Whole electrons as constraints: diboron dioxide (OBBO) as the B1–O1 bond stretches, (6e, 6o)

The model geometry is linear, with these bond lengths in Å: B1–O1, B2–O2 1.20; B1–B2 1.65. From there B1–O1 is set to r = 1.2, 1.7, 2 and 2.4 Å, the pieces moving rigidly. At each point H is the Coulomb Hamiltonian of 6 electrons in the 6 active orbitals of a ¹A₁ CASSCF/def2-SVP solution, with 10 inner orbitals (8 a₁, 1 b₁, 1 b₂) kept full. This finite model is defined by its integrals in double precision, and its lower bounds say nothing about the continuum.

The active orbitals are rotated to diagonalize their Löwdin population on one side of the bond, A (O1), assigned to A if that exceeds ½, and made natural within each side. At 2.4 Å, A has orbitals 1, 2 and 3 of these (C2v labels):
1 (b₁): O1 2pπ
2 (b₂): O1 2pπ
3 (a₁): O1 2pσ
4 (a₁): σ on B1; B1 2p 52%, B1 2s 46%
5 (b₁): B1 2pπ
6 (b₂): B1 2pπ

E(r) is H's lowest singlet eigenvalue, in millihartree (mEh) from −199.145 hartree, and the stretching energy is E(2.4 Å) − E(1.2 Å). Do the density-matrix lower bounds share out fractions of an electron, and what does it buy to forbid that?

Energy bounds are rounded outwards (lower ones down, upper ones up). The gaps and percentages that follow come from the printed numbers.

⟨H⟩ is linear in the one- and two-electron density matrices (the moments), so its minimum under conditions that every state obeys is a lower bound, here certified in interval arithmetic. The minimizing moments are called the optimum. With annihilators a, occupations n = a†a and their total N, ⟨B†B⟩ ≥ 0 for any linear combination B of monomials aa (D), a†a† (Q) or a†a (G). For aaa (T1) or a†aa (T2), the three-electron terms cancel in ⟨B†B + BB†⟩ ≥ 0. The moments are spin-invariant, and obey the sum rules ⟨X(N − 6)⟩ = ⟨XS_z⟩ = 0 for X = 1 or a†a.

A count K, meaning a sum of occupations with integer coefficients, has integer eigenvalues, so ⟨(K − j)(K − j − 1)⟩ ≥ 0 for every whole j. This cut is linear in the moments. It says that if ⟨K⟩ has the fractional part f, then K's variance is at least f(1 − f), where G only asks for 0.

Full CI gives a numerically exact trial state Ψ, and a stretching energy of 355.3 mEh. Each lower bound below is followed by its gap to the trial energy, as a share of that. N_A counts the active electrons on A, and is listed by its mean and variance (rounded and uncertified).
r | E ≤ | N_A in Ψ | E ≥ by DQG | its N_A | E ≥ by DQG+T1+T2 | its N_A
1.2 Å | 0.050 | 3.853, 0.795 | −3.28 (0.94%) | 3.851, 0.776 | −0.516 (0.16%) | 3.853, 0.790
1.7 Å | 165.53 | 4.088, 0.551 | 155.68 (2.8%) | 4.072, 0.504 | 163.17 (0.66%) | 4.083, 0.536
2 Å | 273.48 | 4.127, 0.404 | 257.14 (4.6%) | 4.096, 0.342 | 268.64 (1.4%) | 4.112, 0.380
2.4 Å | 355.35 | 4.067, 0.170 | 340.33 (4.2%) | 4.054, 0.156 | 350.39 (1.4%) | 4.059, 0.165
At 2.4 Å neither optimum clearly breaks the cut for N_A, but other counts can still be too sharp.

At 2.4 Å, Ψ has the leading weights |121110⟩ 0.384, |211101⟩ 0.384, |221100⟩ 0.042, |122010⟩ 0.037 (digits are occupations), and the mean occupations 1.50, 1.50, 1.06, 0.94, 0.50, 0.50. The DQG optimum has 1.49, 1.49, 1.07, 0.94, 0.51, 0.51. A search over coefficients 0 and ±1 now adds, one at a time, cuts that are violated by over 0.001 (n with no arrow counts both spins). Each line describes the optimum under the cuts above it, only the first few are shown, and a sum marked ≈ was taken before rounding. From DQG, each line's cut is the best of up to six tried.

From DQG, where E ≥ 340.33:
K = n₃ + n₄ has the mean 2.0090 and the variance 0.0007, below 0.0090×0.9910 = 0.0089 (in Ψ, 2.0022 and 0.0130). Imposing ⟨(K − 2)(K − 3)⟩ ≥ 0 gives E ≥ 340.38, with 0.3% of the gap closed.
K = n₃↓ + n₄ has the mean 1.4659 and the variance 0.2456, below 0.4659×0.5341 = 0.2488 (in Ψ, 1.4725 and 0.2557). Imposing ⟨(K − 1)(K − 2)⟩ ≥ 0 gives E ≥ 340.44, with 0.7% of the gap closed so far.

At 1.7 Å, the orbitals are 1 [O1 2pπ, b₁], 2 [O1 2pπ, b₂], 3 [O1 2pσ, a₁], 4 [σ on B1, a₁], 5 [B1 2pπ, b₁] and 6 [B1 2pπ, b₂], with the first 3 on A. Ψ has the leading weights |121110⟩ 0.178, |211101⟩ 0.178, |112011⟩ 0.104, |111111⟩ 0.100, and the mean occupations 1.44, 1.44, 1.21, 0.79, 0.56, 0.56. The DQG optimum has 1.43, 1.43, 1.21, 0.79, 0.57, 0.57.

From DQG, where E ≥ 155.68:
K = n₁ + n₃ + n₄ + n₅↑ − n₂ − n₆ has the mean 1.7163 and the variance 0.2022, below 0.7163×0.2837 = 0.2032 (in Ψ, 1.7208 and 0.2231). Imposing ⟨(K − 1)(K − 2)⟩ ≥ 0 gains next to nothing.

The lower bounds after a few rounds of such cuts, with the share of each gap that the cut for N_A alone closes, and that all of them close (– if the search found none violated by over 0.001 at the start, or there was no gap):
r | DQG and cuts | N_A alone | all cuts | DQG+T1+T2 and cuts | N_A alone | all cuts
1.2 Å | −3.28 (0.94%) | – | – | −0.516 (0.16%) | – | –
1.7 Å | 155.68 (2.8%) | – | 0% | 163.17 (0.66%) | – | –
2 Å | 257.14 (4.6%) | – | – | 268.64 (1.4%) | – | –
2.4 Å | 340.44 (4.2%) | – | 0.7% | 350.39 (1.4%) | – | –

At 2.4 Å, DQG with cuts (0.9 s, the whole search included) is still looser than DQG+T1+T2 without (0.3 s). In this orbital space the stretching energy is at least 340.33 − 0.050 = 340.28 mEh by DQG, and at least 350.39 − 0.050 = 350.34 by DQG+T1+T2.